Bounds from closed walks for the attractive Hubbard model on a chain with four-rings and four sites per cell at n = 1

Spin-½ electrons move on an infinite one-dimensional lattice with sites A, B, C and D in each cell. Each cell's bonds, with the far end's cell offset in brackets, are of five types:
  α: A–C
  β: A–D
  γ: B–C
  δ: A–A(1)
  ζ: D–D(1)
Coordination numbers are 4 for A, 1 for B, 2 for C, and 3 for D.

  H = −Σ_bonds t T_ij + Σ_sites U d_i,

with T_ij = Σ_σ (c†_iσ c_jσ + h.c.), n_i = n_i↑ + n_i↓ and d_i = n_i↑ n_i↓. Here t = 1 and U = −3. There is n = 1 electron per site, and e is the ground-state energy per site. What do closed walks prove about e and ⟨d⟩?

Bounds are rounded outwards (lower ones down, upper ones up). Gaps come from the printed bounds, as does the percentage after “at least”, which is rounded down.

The Langer–Mattis bound. The lattice is bipartite, so averaging over particle–hole conjugation makes every ⟨n_iσ⟩ = ½. Then b_iσ = (2n_i,−σ − 1)c_iσ has {b, b†} = 1 and ⟨{c, b†}⟩ = 0, so c and b obey Pauli's principle as two orbitals would. Since d = (c†b + b†c)/4 + n_σ/2, H is quadratic in them apart from U/4 per site, and a level ε of the hopping matrix gives the block [[ε, −0.375], [−0.375, 0]] for each spin. Filling the negative levels gives
  e ≥ −0.75 − avg √(ε² + 0.5625),
where avg is the mean over that matrix's spectrum. The Fermi sea in a staggered potential ±Δ, averaged over its sign, has ⟨d_i⟩ = ¼ + m_i², m_i being its staggered shift of ⟨n_i↑⟩. With |U|m² ≥ 2Δm − Δ²/|U|,
  e ≤ −0.75 + Δ²/3 − avg √(ε² + Δ²).

At wave number k the levels solve ε⁴ + (4 cos k)ε³ − (1 − 2 cos 2k)ε² − (6 cos k)ε − 1 − 2 cos 2k = 0. Let w count the walks of j steps to each site. Then Σw², averaged over the start, is M_2j = avg ε^2j.
  From A, by j:
    1: 1 on A(−1), C, D, A(1). Σw² = 4.
    2: 4 on A; 2 on D(−1), D(1); 1 on A(−2), C(−1), B, C(1), A(2). Σw² = 29.
    3: 8 on A(−1), D, A(1); 5 on C; 3 on D(−2), D(2); 1 on A(−3), C(−2), B(−1), B(1), C(2), A(3). Σw² = 241.
    4: 29 on A; 19 on D(−1), D(1); 13 on A(−2), A(2); 9 on C(−1), C(1); 5 on B; 4 on D(−3), D(3); 1 on A(−4), C(−3), B(−2), B(2), C(3), A(4). Σw² = 2126.
  From B, by j:
    1: 1 on C. Σw² = 1.
    2: 1 on A, B. Σw² = 2.
    3: 2 on C; 1 on A(−1), D, A(1). Σw² = 7.
    4: 5 on A; 2 on D(−1), B, D(1); 1 on A(−2), C(−1), C(1), A(2). Σw² = 41.
    5: 9 on A(−1), D, A(1); 7 on C; 3 on D(−2), D(2); 1 on A(−3), C(−2), B(−1), B(1), C(2), A(3). Σw² = 316.
    6: 34 on A; 21 on D(−1), D(1); 14 on A(−2), A(2); 10 on C(−1), C(1); 7 on B; 4 on D(−3), D(3); 1 on A(−4), C(−3), B(−2), B(2), C(3), A(4). Σw² = 2717.
  From C, by j:
    1: 1 on A, B. Σw² = 2.
    2: 2 on C; 1 on A(−1), D, A(1). Σw² = 7.
    3: 5 on A; 2 on D(−1), B, D(1); 1 on A(−2), C(−1), C(1), A(2). Σw² = 41.
    4: 9 on A(−1), D, A(1); 7 on C; 3 on D(−2), D(2); 1 on A(−3), C(−2), B(−1), B(1), C(2), A(3). Σw² = 316.
    5: 34 on A; 21 on D(−1), D(1); 14 on A(−2), A(2); 10 on C(−1), C(1); 7 on B; 4 on D(−3), D(3); 1 on A(−4), C(−3), B(−2), B(2), C(3), A(4). Σw² = 2717.
  From D, by j:
    1: 1 on D(−1), A, D(1). Σw² = 3.
    2: 3 on D; 2 on A(−1), A(1); 1 on D(−2), C, D(2). Σw² = 20.
    3: 8 on A; 6 on D(−1), D(1); 3 on A(−2), A(2); 2 on C(−1), C(1); 1 on D(−3), B, D(3). Σw² = 165.
    4: 20 on D; 19 on A(−1), A(1); 10 on D(−2), D(2); 9 on C; 4 on A(−3), A(3); 3 on C(−2), C(2); 2 on B(−1), B(1); 1 on D(−4), D(4). Σw² = 1463.
Carried on to j = 6, this gives M_2 = (4 + 1 + 2 + 3)/4 = 2.5, M_4 = (29 + 2 + 7 + 20)/4 = 14.5, M_6 = (241 + 7 + 41 + 165)/4 = 113.5, M_8 = (2126 + 41 + 316 + 1463)/4 = 986.5, M_10 = 8950 and M_12 = 83066.5.

In x = ε², the square root has negative even derivatives and positive odd ones. So Gauss's quadrature overestimates its mean, and Radau's, with an extra node at x = 0, underestimates it.
  One Gauss node, at M_2: e ≥ −0.75 − √(2.5 + 0.5625) ≥ −2.5000.
  One Radau node, at M_4/M_2 = 5.8 with weight M_2²/M_4 = 25/58, and Δ = 1.1: −0.75 + 121/300 − (33/58) × 1.1 − (25/58)√(5.8 + 1.21) gives e ≤ −2.1137.
More nodes are zeros of the orthogonal polynomials P_(j+1) = εP_j − a_j P_(j−1), with a_j = 2.5, 3.3, 196/55, 970/539, 47905/19012, ≈3.1269. Numbers marked ≈ are rounded from exact fractions, which the later steps use. Each sum is of weight × square root, and its bound is certified from unrounded values.
  Gauss, to M_6: 11x² − 103x + 98 = 0 at 1.07483 and 8.28880; 0.80244 × 1.27958 + 0.19756 × 2.97511 ≈ 1.61455, so e ≥ −2.3646.
  Radau, to M_8, Δ = 0.99: 49x² − 547x + 948 = 0 at 2.14540 and 9.01786; 0.30696 × 0.99000 + 0.54562 × 1.76791 + 0.14742 × 3.16196 ≈ 1.73463, so e ≤ −2.1579.
  Gauss, to M_10: 388x³ − 5309x² + 16661x − 8710 = 0 at 0.651645, 3.686349 and 9.344996; 0.620526 × 1.101882 + 0.256342 × 2.061274 + 0.123132 × 3.147618 ≈ 1.599710, so e ≥ −2.3498.
  Radau, to M_12, Δ = 0.96: 8710x³ − 146414x² + 678047x − 722443 = 0 at 1.51829, 5.68920 and 9.60238; 0.22388 × 0.96000 + 0.55372 × 1.56201 + 0.12171 × 2.57115 + 0.10069 × 3.24407 ≈ 1.71942, so e ≤ −2.1622.
Walks of 16 steps give −2.3454 ≤ e ≤ −2.1629, and of 24 or 32 steps give −2.3443 ≤ e ≤ −2.1631, in <0.1 s. By Radau's rule the lower formula is at most −2.3442.

Anderson's bound instead spreads one cell of H − μN over equivalent terms of an operator h on the sites A0 B0 C0 D0 A1 D1, numbered from 1, and takes its lowest level over all particle numbers. Sites are named by position, so B1 is site B of cell 1. The best weights, at μ = −1.5, round to
  h = −T_13 − 0.53 T_14 − 0.47 T_56 − T_23 − T_15 − T_46 − 3.1 d_1 + 0.1 d_5 − 3 d_2 − 3 d_3 − 0.76 d_4 − 2.24 d_6 + 1.55 n_1 − 0.05 n_5 + 1.5 n_2 + 1.5 n_3 + 0.38 n_4 + 1.12 n_6.
With 0, 1, 2, … electrons the lowest levels are about 0.00, −0.97, −2.34, −2.66, −3.59, −3.76, −4.170, −3.76, −3.59, −2.66, −2.34, −0.97, 0.00. The proved minimum gives e ≥ [−4.1702 − 1.5 × 4]/4 ≥ −2.5426.
Below, U varies, and the best bounds' gap is relative to U/2 minus the upper bound.
U | Langer–Mattis | cluster | upper bound | gap
−0.75 | −1.5480 | −1.8231 | −1.5161 | 2.8%
−1.5 | −1.7912 | −2.0430 | −1.7090 | 8.6%
−3 | −2.3443 | −2.5426 | −2.1631 | 27%
−6 | −3.6005 | −3.7217 | −3.3853 | 56%
−12 | −6.3683 | −6.4276 | −6.2038 | 81%
The cluster is better in no row. At large |U| the two formulas tend to U/2 − 5/|U| and U/2 − 2.5/|U|.

At U = −3, a matrix-product state of bond dimension 100 improves the upper bound to −2.2514, so at least 48% of the gap between the two 32-step bounds lies on the upper side. Thus −2.3443 ≤ e ≤ −2.2514. The lower bound comes from walks of 32 steps, by a separate certificate that is not shown. Since e is concave in U with slope ⟨d⟩, the chord to U = −0.75 gives ⟨d⟩ ≥ (−1.5480 + 2.2514)/2.25 ≥ 0.312, and that to U = −6 gives ⟨d⟩ ≤ (−2.2514 + 3.6005)/3 ≤ 0.450. Uncertified, the lower formula's slope is 0.391, and the best trial state has 0.367.